Handy–Bessis bounds for the potential x⁴ + 0.1x² + 3x on x > 0

A particle is held in x > 0 by a hard wall, where ψ = 0. It has H = ½p² + V, with V = x⁴ + 0.1x² + 3x and ħ = m = 1. Bound the lowest level, E₀.

Bounds, including derived ones, are rounded outwards (lower ones down, upper ones up). Widths come from the printed numbers.

The lowest state has no node, so μₜ = ∫xᵗψ dx are the moments of a positive measure. For a test function h, (H − E)h = R with
  R = −0.5h″ + (x⁴ + 0.1x² + 3x − E)h.
At E = E₀, ∫Rψ dx = −σh(0), where σ = 0.5|ψ′| at x = 0. Taking h = xᵗ gives
  μₜ₊₄ + 0.1μₜ₊₂ + 3μₜ₊₁ − Eμₜ − 0.5t(t − 1)μₜ₋₂ + σδₜ₀ = 0
With μ₀ = 1, in terms of E, μ₁, μ₂, μ₃ and μ₄,
  σ = E − 3μ₁ − 0.1μ₂ − μ₄
  μ₅ = Eμ₁ − 3μ₂ − 0.1μ₃
  μ₆ = 1 + Eμ₂ − 3μ₃ − 0.1μ₄
  μ₇ = 3μ₁ − 0.1Eμ₁ + 0.3μ₂ + 0.01μ₃ + Eμ₃ − 3μ₄

Their Hankel matrix must be positive, also when weighted by x. For instance,
  μ₃μ₅ − μ₄² = Eμ₁μ₃ − 3μ₂μ₃ − 0.1μ₃² − μ₄² ≥ 0
  μ₄μ₆ − μ₅² = μ₄ − E²μ₁² + 6Eμ₁μ₂ + 0.2Eμ₁μ₃ − 9μ₂² − 0.6μ₂μ₃ + Eμ₂μ₄ − 0.01μ₃² − 3μ₃μ₄ − 0.1μ₄² ≥ 0
Where that fails, some h has R > 0 and is not negative at a wall, which the integral above forbids at E₀. At E = 3.8,
  h = x⁴ − 8x² + 9.4x + 0.1
  h″ = 12x² − 16
  R = x⁸ − 7.9x⁶ + 12.4x⁵ − 4.5x⁴ − 23.06x³ + 52.61x² − 35.42x + 7.62
R is positive for x > 0, with minimum 0.17 at x ≈ 0.497. As h > 0 too, the local energy E + R/h exceeds E, and E₀ > 3.8 (Barta).
At E = 4.9,
  h = x⁶ + 2000x⁵ − 9000x⁴ + 12000x³ − 1000x² − 5300x + 10
  h″ = 30x⁴ + 40000x³ − 108000x² + 72000x − 2000
  R = x¹⁰ + 2000x⁹ − 8999.9x⁸ + 12203x⁷ + 4095.1x⁶ − 40900x⁵ + 79995x⁴ − 82330x³ + 43001x² − 10000x + 951
R is positive for x > 0, with minimum 2.9 at x ≈ 0.945. Here h(0) = 10, and h changes sign at x ≈ 0.00189 and 1.53. Kept only where h < 0, so that hR < 0, the test function is a trial state of energy below E, so E₀ < 4.9.
The table has the best bounds found as more moments are used, each with an exactly checked h. Diagonalization guides the search for E. The interval's width is relative to the first excitation energy, E₁ − E₀ ≈ 5.73.

moments up to | matrix size | E₀ | width | seconds
x⁴ | 3 | ≥ −0.1 | — | 0.01
x⁶ | 4 | ≥ −0.1 | — | 0.02
x⁸ | 5 | ≥ 4.0 | — | 0.03
x¹⁰ | 6 | [4.49, 4.86] | 0.065 | 0.03
x¹² | 7 | [4.611, 4.662] | 0.0089 | 0.04
x¹⁴ | 8 | [4.6491, 4.6549] | 0.0010 | 0.04
x¹⁶ | 9 | [4.6507, 4.65183] | 2.0×10⁻⁴ | 0.05
x²⁰ | 11 | [4.651351, 4.651389] | 6.6×10⁻⁶ | 0.09
x²⁴ | 13 | [4.6513804, 4.65138144] | 1.8×10⁻⁷ | 0.1

With moments up to x¹⁰: without the matrix weighted by x, only E₀ ≥ 2.9 is found. Any positive factor may multiply both the measure and the test function, which changes the recursion. With moments up to x¹⁰, and factors scaled to the diagonalized state's size:

factor | E₀ | width
exp(−x) | [4.40, 4.695] | 0.051
exp(−2x) | [4.57, 4.87] | 0.052
exp(−6x) | [4.50, 5.2] | 0.12
exp(−0.6x²) | [4.636, 4.674] | 0.0066
exp(−1.4x²) | [4.642, 4.661] | 0.0033
exp(−4x²) | [−131.0, 5.7] | 24

With the factor exp(−1.4x²),
  R = −0.5h″ + 2.8xh′ + (x⁴ − 3.82x² + 3x + 1.4 − E)h
  μₜ₊₄ − 3.82μₜ₊₂ + 3μₜ₊₁ + [1.4(2t + 1) − E]μₜ − 0.5t(t − 1)μₜ₋₂ + σδₜ₀ = 0
At E = 4.54,
  h = x⁴ + 200x³ − 120x² + 1100x + 2
  h′ = 4x³ + 600x² − 240x + 1100
  h″ = 12x² + 1200x − 240
  R = x⁸ + 200x⁷ − 123.82x⁶ + 339x⁵ + 1068.46x⁴ − 3510x³ + 2991.16x² − 968x + 113.72
R is positive for x > 0, with minimum 7.2 at x ≈ 0.293. Also h > 0, so E₀ > 4.54.
At E = 4.664,
  h = x⁶ + 1000x⁵ − 1850x⁴ + 600x³ − 30x² − 5900x + 1
  h′ = 6x⁵ + 5000x⁴ − 7400x³ + 1800x² − 60x − 5900
  h″ = 30x⁴ + 20000x³ − 22200x² + 3600x − 60
  R = x¹⁰ + 1000x⁹ − 1853.82x⁸ − 3217x⁷ + 10050.536x⁶ − 3006x⁵ − 12781x⁴ + 15529.6x³ − 6673.9x² + 940.6x + 26.736
R is positive for x > 0, with minimum 3.0 at x ≈ 0.467. Here h(0) = 1, and h changes sign at x ≈ 1.69×10⁻⁴ and 2.16, so E₀ < 4.664.

moments up to | E₀ with this factor | width | seconds
x⁴ | ≥ 1.3 | — | 0.02
x⁶ | ≥ 1.3 | — | 0.2
x⁸ | [4.57, 4.82] | 0.044 | 0.03
x¹⁰ | [4.642, 4.661] | 0.0033 | 0.03
x¹² | [4.65125, 4.6539] | 4.6×10⁻⁴ | 0.04
x¹⁴ | [4.65125, 4.65145] | 3.5×10⁻⁵ | 0.04
x¹⁶ | [4.651366, 4.651387] | 3.7×10⁻⁶ | 0.05
x²⁰ | [4.65138106, 4.65138131] | 4.4×10⁻⁸ | 0.09

Let E* be the lowest level for V = x⁴ + 0.1x² + 1.5x. With test functions exp(−1.4x²) h,
  R = −0.5h″ + 2.8xh′ + (x⁴ − 3.82x² + 1.5x + 1.4 − E)h
  μₜ₊₄ − 3.82μₜ₊₂ + 1.5μₜ₊₁ + [1.4(2t + 1) − E]μₜ − 0.5t(t − 1)μₜ₋₂ + σδₜ₀ = 0
  σ = −1.4 + E − 1.5μ₁ + 3.82μ₂ − μ₄
  μ₅ = −4.2μ₁ + Eμ₁ − 1.5μ₂ + 3.82μ₃
  μ₆ = 1 − 7μ₂ + Eμ₂ − 1.5μ₃ + 3.82μ₄
At E = 3.47,
  h = x⁴ + 200x³ − 40x² + 500x + 1
  h′ = 4x³ + 600x² − 80x + 500
  h″ = 12x² + 1200x − 80
  R = x⁸ + 200x⁷ − 43.82x⁶ − 262.5x⁵ + 462.93x⁴ − 704x³ + 598.98x² − 233.5x + 37.93
R is positive for x > 0, with minimum 4.5 at x ≈ 0.459. Also h > 0, so E* > 3.47.
At E = 3.9,
  h = x⁴ − 2x³ − 0.2x² − 3x + 0.02
  h′ = 4x³ − 6x² − 0.4x − 3
  h″ = 12x² − 12x − 0.4
  R = x⁸ − 2x⁷ − 4.02x⁶ + 6.14x⁵ + 6.484x⁴ − 0.64x³ − 11.1964x² + 5.13x + 0.15
R is positive for x > 0, with minimum 0.042 at x ≈ 0.714. Here h(0) = 0.02, and h changes sign at x ≈ 0.00666 and 2.54, so E* < 3.9.
Moments up to x²⁰ put E* in [3.59449374, 3.59449428], and E* − E₀ in [−1.05688757, −1.05688678].